One electron on the bare nuclei of C₃H₇NO (SMILES CNC(C)=O)

The 12 nuclei of C₃H₇NO are fixed by this idealized Z-matrix, in bohr and degrees:
C1
N2 C1 2.7
C3 N2 2.6 C1 121
C4 C3 2.85 N2 114 C1 −175
O5 C3 2.3 N2 124 C1 5
H6 C1 2.05 N2 109 C3 −165
H7 C1 2.05 N2 110 C3 −40
H8 C1 2.05 N2 109 C3 80
H9 N2 1.9 C1 118 H6 35
H10 C4 2.05 C3 109 N2 105
H11 C4 2.05 C3 112 N2 −15
H12 C4 2.05 C3 109 N2 −135
One nonrelativistic electron in ℝ³ has H = −½Δ − Σ Zᵢ/rᵢ in atomic units. We enclose the deepest levels of this ion, C₃H₇NO³⁹⁺.

Bounds are rounded outwards (lower ones down, upper ones up). Percentages come from the printed numbers.

Near a nucleus Z, the other 11 attract by Φ + U₁ + U₂ + …, where the multipole Uₗ has the angular mean square (Mₗrˡ)²/(2l+1), so M₁ is the field. Its 1s level should be near e = −Z²/2 − Φ. Distances are shown rounded, but all sums use them unrounded.
C1: Φ = 7/2.7 + 6/4.61 + 6/7.12 + 8/5.30 + 3×1/2.05 + 1/3.96 + 1/8.10 + 1/7.43 + 1/8.46 ≈ 8.339, so e ≈ −26.339. The fields, 0.96 from N2, 0.29 from O5, 0.28 from C3, 0.24 from H6 and 7 more, combine to M₁ = 1.40; M₂ = 0.328 and M₃ = 0.234.
N2: Φ = 6/2.7 + 6/2.6 + 6/4.57 + 8/4.33 + 2×1/3.89 + 1/3.91 + 1/1.9 + 1/5.72 + 1/4.73 + 1/6.07 ≈ 9.538, so e ≈ −34.038. The fields, 0.89 from C3, 0.82 from C1, 0.43 from O5, 0.29 from C4 and 7 more, combine to M₁ = 1.10; M₂ = 0.540 and M₃ = 0.261.
C3: Φ = 6/4.61 + 7/2.6 + 6/2.85 + 8/2.3 + 1/6.26 + 1/4.96 + 1/5.42 + 1/3.87 + 2×1/4.02 + 1/4.09 ≈ 11.123, so e ≈ −29.123. The fields, 1.5 from O5, 1.0 from N2, 0.74 from C4, 0.28 from C1 and 7 more, combine to M₁ = 0.635; M₂ = 0.776 and M₃ = 0.432.
C4: Φ = 6/7.12 + 7/4.57 + 6/2.85 + 8/4.51 + 1/8.44 + 1/7.71 + 1/7.87 + 1/4.77 + 3×1/2.05 ≈ 8.300, so e ≈ −26.300. The fields, 0.74 from C3, 0.39 from O5, 0.33 from N2, 0.24 from H10 and 7 more, combine to M₁ = 1.32; M₂ = 0.273 and M₃ = 0.209.
O5: Φ = 6/5.30 + 7/4.33 + 6/2.3 + 6/4.51 + 1/7.23 + 1/4.84 + 1/5.84 + 1/5.95 + 1/5.29 + 1/6.16 + 1/4.96 ≈ 7.925, so e ≈ −39.925. The fields, 1.1 from C3, 0.37 from N2, 0.29 from C4, 0.21 from C1 and 7 more, combine to M₁ = 1.96; M₂ = 0.590 and M₃ = 0.222.

Cutting space into disjoint balls and their exterior, with Neumann conditions, lowers every level. For a nucleus alone in a ball of radius d, the slopes of hydrogen's regular s and p solutions at Zd give floors, in units of Z²: O (d = 1) has its first two levels above −0.501×64 and −0.159×64; N (d = 0.8) has its first two levels above −0.503×49 and −0.181×49; C (d = 0.8) has its first two levels above −0.509×36 and −0.193×36; H (d = 0.6) has no level under −2.557. In C3's ball the others attract by at most Σ Z/(distance − 0.8) ≈ 6/3.81 + 7/1.8 + 6/2.05 + 8/1.5 + 1/5.46 + 1/4.16 + 1/4.62 + 1/3.07 + 2×1/3.22 + 1/3.29, which rounds up to 15.7. The exterior's potential is harmonic, so it is lowest on some ball's surface. For each ball, here are that attraction, the floors under its first two levels, and the floor under the potential on its surface.
ball | others | first | second | surface
C1 | 11.2 | −29.6 | −18.2 | −18.7
N2 | 12.9 | −37.6 | −21.8 | −21.7
C3 | 15.7 | −34.1 | −22.7 | −23.2
C4 | 11.0 | −29.4 | −18.0 | −18.5
O5 | 11.4 | −43.5 | −21.6 | −19.4
H9 (the worst H) | 13.3 | −15.9 | – | −15.0
So at most 5 levels lie under ρ = −23.2, set by C3's surface, and the ground energy is at least −43.5, against −800 for the united atom.

With that count, Temple's lower bound lies about σ²/(−23.2 − e) under the energy of a trial function with variance σ². A plain 1s has σ² ≈ M₁²/Z² + 9M₂²/2Z⁴ + 45M₃²/Z⁶. The factor 1 + Σ Uₗ(1/(lZ²) + r/((l+1)Z)), over l ≤ L, cancels those multipoles and gains about 9M₁²/4Z⁴ + 15M₂²/2Z⁶ + 525M₃²/8Z⁸.
C1: σ² ≈ 1.40²/36 + 0.328²/288 + 0.234²/1037 ≈ 0.055, and with every remainder bounded it is at most 0.056, costing 0.056/3.14 = 0.018. Polarizing gains 0.0034 + 1.7×10⁻⁵ + 2.1×10⁻⁶, and leaves σ² ≤ 0.00084, 0.00021, 0.00014 for L = 1, 2, 3.
N2: σ² ≈ 1.10²/49 + 0.540²/534 + 0.261²/2614 ≈ 0.025, and with every remainder bounded it is at most 0.026, costing 0.026/10.8 = 0.0024. Polarizing gains 0.0011 + 1.9×10⁻⁵ + 7.8×10⁻⁷, and leaves σ² ≤ 0.00064, 4.6×10⁻⁵, 1.4×10⁻⁵ for L = 1, 2, 3.
C3: σ² ≈ 0.635²/36 + 0.776²/288 + 0.432²/1037 ≈ 0.013, and with every remainder bounded it is at most 0.014, costing 0.014/5.92 = 0.0024. Polarizing gains 0.00070 + 9.7×10⁻⁵ + 7.3×10⁻⁶, and leaves σ² ≤ 0.0025, 0.00027, 3.8×10⁻⁵ for L = 1, 2, 3.
C4: σ² ≈ 1.32²/36 + 0.273²/288 + 0.209²/1037 ≈ 0.049, and with every remainder bounded it is at most 0.049, costing 0.049/3.10 = 0.016. Polarizing gains 0.0030 + 1.2×10⁻⁵ + 1.7×10⁻⁶, and leaves σ² ≤ 0.00061, 0.00016, 0.00010 for L = 1, 2, 3.
O5: σ² ≈ 1.96²/64 + 0.590²/910 + 0.222²/5825 ≈ 0.060, and with every remainder bounded it is at most 0.061, costing 0.061/16.7 = 0.0037. Polarizing gains 0.0021 + 1.0×10⁻⁵ + 1.9×10⁻⁷, and leaves σ² ≤ 0.00058, 4.9×10⁻⁵, 3.7×10⁻⁵ for L = 1, 2, 3.

Lehmann's method treats the 5 functions together: if (H−λ)(H−ρ) is negative on the span of m of them, m levels lie between λ and ρ. Terms between sites are bounded by Cauchy–Schwarz. This and Ritz's upper bounds take 0.7 s of interval arithmetic. The table has each level's enclosure without polarization, its widths before rounding as L grows, and the best enclosure.
level | near | L=0 | widths at L=1, 2, 3 | best | width/Φ
1 | O5 | [−39.9289, −39.9251] | 3×10⁻⁵, 3×10⁻⁶, 2×10⁻⁶ | [−39.927320, −39.927317] | 4×10⁻⁵%
2 | N2 | [−34.0404, −34.0379] | 6×10⁻⁵, 4×10⁻⁶, 1×10⁻⁶ | [−34.039119, −34.039117] | 2×10⁻⁵%
3 | C3 | [−29.1256, −29.1232] | 0.0004, 5×10⁻⁵, 7×10⁻⁶ | [−29.124018, −29.124009] | 8×10⁻⁵%
4 | C1 | [−26.357, −26.338] | 0.0003, 6×10⁻⁵, 4×10⁻⁵ | [−26.34223, −26.34218] | 0.0006%
5 | C4 | [−26.316, −26.300] | 0.0002, 5×10⁻⁵, 3×10⁻⁵ | [−26.30319, −26.30315] | 0.0005%

The C levels spread over at least 2.82, from C3 up to C4. To more digits C1's e is in [−26.3387213, −26.3387212], so level 4 lies between 0.00345 and 0.00351 below it. The balls' −43.5 was 8.9% too low.